Dicke model of 2 qubits with a direct dipole coupling

N = 2 qubits with Pauli matrices X, Y, Z couple to an untruncated mode through q = a + a† and y = ΣXᵢ/√N. In units of a's quantum,
H = a†a + 0.5ΣZᵢ + 0.2qy − 0.25y².
Enclose the ground energy E over all spin sectors, and ⟨q²⟩.

Bounds are rounded outwards (lower ones down, upper ones up), and product states' energies are rounded up. Gaps come from the printed numbers.

With |A|² = A†A, a†a = |a − a†|²/4 + q²/4 − 1/2, so the commuting coordinates x = (q, y) have the potential xᵀKx/4, with K = [1, 0.4; 0.4, −1]. The qubits' splitting is Δ = 1. If their total spin were an oscillator (Holstein–Primakoff), the squared frequencies would be the eigenvalues of diag(1, 1)(K + diag(0, 1)), so z² − z − 0.16 = 0 and z ≈ −0.140, 1.14. A negative root means that ⟨X⟩ = 0 is unstable at large N, so there is no estimate. A product state with ⟨X⟩ = 0, and each mode in its best Gaussian state, gives E ≤ −1.2500. Ritz's method on 243 permutation-symmetric states about it gives E ≤ −1.3095, a gain of C ≈ 0.0595.

From below, subtract |A|²/4 for one operator A on each mode and each qubit, as if the ground state were a Gaussian in x.
For a: A = (a − a†) + 0.975q + 0.237y. Its commutator leaves (0.975 − 1)/2 = −0.0125.
For a qubit: A = −icY + 1.285(X − y/√2) + (0.218q + 0.77y)/√2. Its own X has the weight 1.285 + (0.77 − 1.285)/2 = 1.0275, so c = 1/1.0275 ≈ 0.97324 makes the commutator supply 0.5Z. In the sum over the group, Σ(X − y/√N)² = N − y² and its cross terms cancel, so the group costs 2(c² + 1.285²)/4 ≤ 1.2993.
Let W's rows be the linear forms in x that end each A. What is left of K is
K + diag(0, 1.285²) − WᵀW = [0.001851, 0.001065; 0.001065, 0.002156].
That is positive semidefinite, with the nonzero pivots 0.0019, 0.0015, so E ≥ −0.0125 − 1.2993 = −1.3118.

With more digits, and with parts of W left out:
restriction | lower bound | gap/C | time
no x in the mode's A (adiabatic) | −1.781 | 7.9 | 10 ms
W diagonal | −1.523 | 3.6 | 10 ms
no q in the qubits' A | −1.332 | 0.38 | 10 ms
no y in the mode's A | −1.348 | 0.65 | 10 ms
no restriction | −1.3107 | 0.020 | 10 ms

Re-optimized squares give H + 0.05q² ≥ −1.2587 and H − 0.05q² ≥ −1.3697. Subtracting E ≤ −1.3095 and dividing shows 1.016 ≤ ⟨q²⟩ ≤ 1.204 in the ground state, where a's vacuum has 1.

With one thing changed, and C taken afresh in each row:
change | product state's ⟨X⟩ | its energy | oscillator estimate | E | gap/C
mode–qubit couplings × 0.25 | 0 | −1.250000 | unstable | [−1.282572, −1.282523] | 0.0015
× 0.5 | 0 | −1.25000 | unstable | [−1.28802, −1.28780] | 0.0058
× 0.75 | 0 | −1.25000 | unstable | [−1.29728, −1.29673] | 0.012
× 1.5 | 0 | −1.2500 | unstable | [−1.3520, −1.3478] | 0.043
× 2 | 0.48 | −1.258 | unstable | [−1.419, −1.406] | 0.088
each N × 4 | 0.258 | −4.252 | unstable | [−4.410, −4.397] | 0.090
each N × 20 | 0.473 | −20.410 | unstable | [−20.623, −20.554] | 0.48